¹²⁷Sn in the d5/2–g7/2–s1/2–d3/2–h11/2 shell model with a contact force, spin 5/2

¹²⁷Sn is modelled as 27 neutrons outside an inert ¹⁰⁰Sn core, in the finite basis of the orbits 1d5/2, 0g7/2, 2s1/2, 1d3/2 and 0h11/2 at ε = 0, 0.2, 2.4, 2.6 and 3 MeV. They interact only through the contact force −C b³ δ(r₁ − r₂), for oscillator orbitals of length b, with C = 50 MeV. Bound E, the lowest of the 1,231 levels with spin I = 5/2 and either parity.

After allowing for any numerical error, bounds are rounded outwards (lower ones down, upper ones up). Gaps come from the printed numbers, and each set of other percentages is rounded to sum to 100%, counting any unlisted rest.

Some diagonal elements of the interaction V, in MeV:
s1/2–s1/2, J = 0: −1.60
s1/2–d3/2, J = 1, 2: 0, −0.30
s1/2–h11/2, J = 5, 6: −0.24, 0
d3/2–d3/2, J = 0, 2: −1.17, −0.23
d3/2–h11/2, J = 4…7: 0, −0.10, 0, −0.32
h11/2–h11/2, J = 0, 2, 4, 6, 8, 10: −2.37, −0.58, −0.31, −0.19, −0.13, −0.07
Between J = 0 pairs in d5/2, g7/2, s1/2, d3/2, h11/2, V ≈ [−1.75, −0.91, −0.65, −1.43, −1.05; −0.91, −1.91, −0.46, −0.74, −2.02; −0.65, −0.46, −1.60, −0.53, −0.53; −1.43, −0.74, −0.53, −1.17, −0.86; −1.05, −2.02, −0.53, −0.86, −2.37].

Average over all determinants of (d5/2)⁶ (g7/2)⁸ (s1/2)² (d3/2)⁴ (h11/2)⁷. Pair counts times means of the unrounded V are 15·(−0.3497) for d5/2–d5/2, 48·(−0.1309) for d5/2–g7/2, 12·(−0.1875) for d5/2–s1/2, 24·(−0.2914) for d5/2–d3/2, 42·(−0.1238) for d5/2–h11/2, 28·(−0.2734) for g7/2–g7/2, 16·(−0.1150) for g7/2–s1/2, 32·(−0.1309) for g7/2–d3/2, 56·(−0.2066) for g7/2–h11/2, 1·(−1.5999) for s1/2–s1/2, 8·(−0.1875) for s1/2–d3/2, 14·(−0.1081) for s1/2–h11/2, 6·(−0.3885) for d3/2–d3/2, 28·(−0.1238) for d3/2–h11/2 and 21·(−0.2152) for h11/2–h11/2. With Σε = 37.8, this centroid, taken without regard to spin, is −28.36.

H is the sum over 351 pairs of V + (ε₁ + ε₂)/26, whose lowest eigenvalues are at least −5.600 (J = 0⁺), −1.866 (J = 2⁺), −1.686 (J = 0⁺), −1.030 (J = 4⁺), −1.019 (J = 0⁺), −0.662 (J = 2⁺) and −0.573 (J = 3⁻). So E ≥ 351·(−5.600) ≥ −1965.60. By Sasaki's bound one pair state holds at most (27 − 1)/2 = 13 pairs, so filling the multiplets gives E ≥ 13·(−5.600) + 65·(−1.866) + 13·(−1.686) + 117·(−1.030) + 13·(−1.019) + 65·(−0.662) + 65·(−0.573) ≥ −430.04.

Minimizing ⟨H⟩ over two-body density matrices that obey necessary conditions gives a lower bound. Coupled to good angular momentum, the matrix has 160 entries, with ⟨I²⟩ = 35/4 (which fixes the spin only on average). D, Q and G require ⟨O†O⟩ ≥ 0 for O = aa, a†a† and a†a, and T1 and T2 require ⟨O†O + OO†⟩ ≥ 0 for a†a†a† and a†a†a, in blocks labelled by the rank and parity of O. Where a row's optimum clearly violates a block not yet imposed, one is named.
conditions | blocks, largest size | E ≥ | gap | violated eigenvalue | time
D | 17, 9 | −1266.75 | 54940% | G(1⁺): −41 | 40 ms
DQ | 34, 9 | −60.36 | 1322% | G(1⁺): −0.97 | 90 ms
DG | 37, 14 | −35.99 | 239% | Q(0⁺): −0.69 | 0.2 s
DQG | 54, 14 | −35.39 | 212% | T2(7/2⁻): −0.012 | 0.2 s
+T1 | 81, 37 | −35.39 | 212% | T2(7/2⁻): −0.012 | 1 s
+T2 | 112, 118 | −35.26 | 207% | – | 17 s
From above, diagonalization in the better parity sector (6,682 states, 9 s) gives −30.61. So −35.26 ≤ E ≤ −30.61 MeV, with the lower bound from the +T2 row, whose own certificate isn't printed. Gaps to that upper bound are shares of 2.25 MeV, the trial state's gain below the centroid.

In the trial state, the DQG certificate's squares make up its gap of 4.78 MeV (G 97%, Q 3%). Of its 20 G blocks, these matter most. Listed, from unrounded values, are the lowest eigenvalue at the DQ optimum, the MeV lost if the block is dropped, its squares' value in the trial state, and the main transitions in its leading square.
block | eigenvalue | loss | value | transitions
(1⁺) | −0.97 | 3.0 | 1.34 | 27% g7/2→g7/2, 27% d5/2→d5/2, 13% d3/2→d3/2
(3⁺) | −0.72 | 0.16 | 0.96 | 43% g7/2→g7/2, 14% d3/2→g7/2, 12% d5/2→d5/2
(2⁻) | −0.16 | 0.066 | 0.003 | 87% h11/2→g7/2, 13% g7/2→h11/2
(7⁺) | −0.23 | 0.048 | 0.01 | 100% h11/2→h11/2
(4⁻) | −0.28 | 0.040 | 0.17 | 36% h11/2→g7/2, 34% h11/2→d3/2, 16% d3/2→h11/2
(5⁺) | −0.39 | 0.038 | 0.24 | 76% h11/2→h11/2, 15% g7/2→g7/2, 7% d5/2→d5/2
(3⁻) | −0.20 | 0.020 | 0.48 | 64% h11/2→d5/2, 25% h11/2→g7/2, 7% d5/2→h11/2
(6⁻) | −0.32 | 0.016 | 0.14 | 44% h11/2→g7/2, 16% h11/2→d5/2, 12% h11/2→s1/2

The orbits' occupations (uncertified), and the number of pairs in the fullest J = 0 state:
optimum | d5/2 | g7/2 | s1/2 | d3/2 | h11/2 | pairs
DQ | 5.29 | 7.39 | 1.35 | 3.04 | 9.94 | 7.99
DQG | 5.79 | 7.62 | 1.72 | 3.44 | 8.44 | 2.67
+T1 | 5.79 | 7.62 | 1.72 | 3.44 | 8.44 | 2.67
+T2 | 5.78 | 7.63 | 1.71 | 3.41 | 8.46 | 2.64
diagonalization | 4.90 | 7.71 | 1.77 | 3.51 | 9.12 | 2.39

With ⟨H⟩ ≤ −30.61 added, the last rung proves that the lowest state has, on average, 4.01 to 6.00 nucleons in d5/2, 5.67 to 8.00 in g7/2, 0.00 to 2.00 in s1/2, 0.60 to 4.00 in d3/2 and 6.99 to 11.56 in h11/2.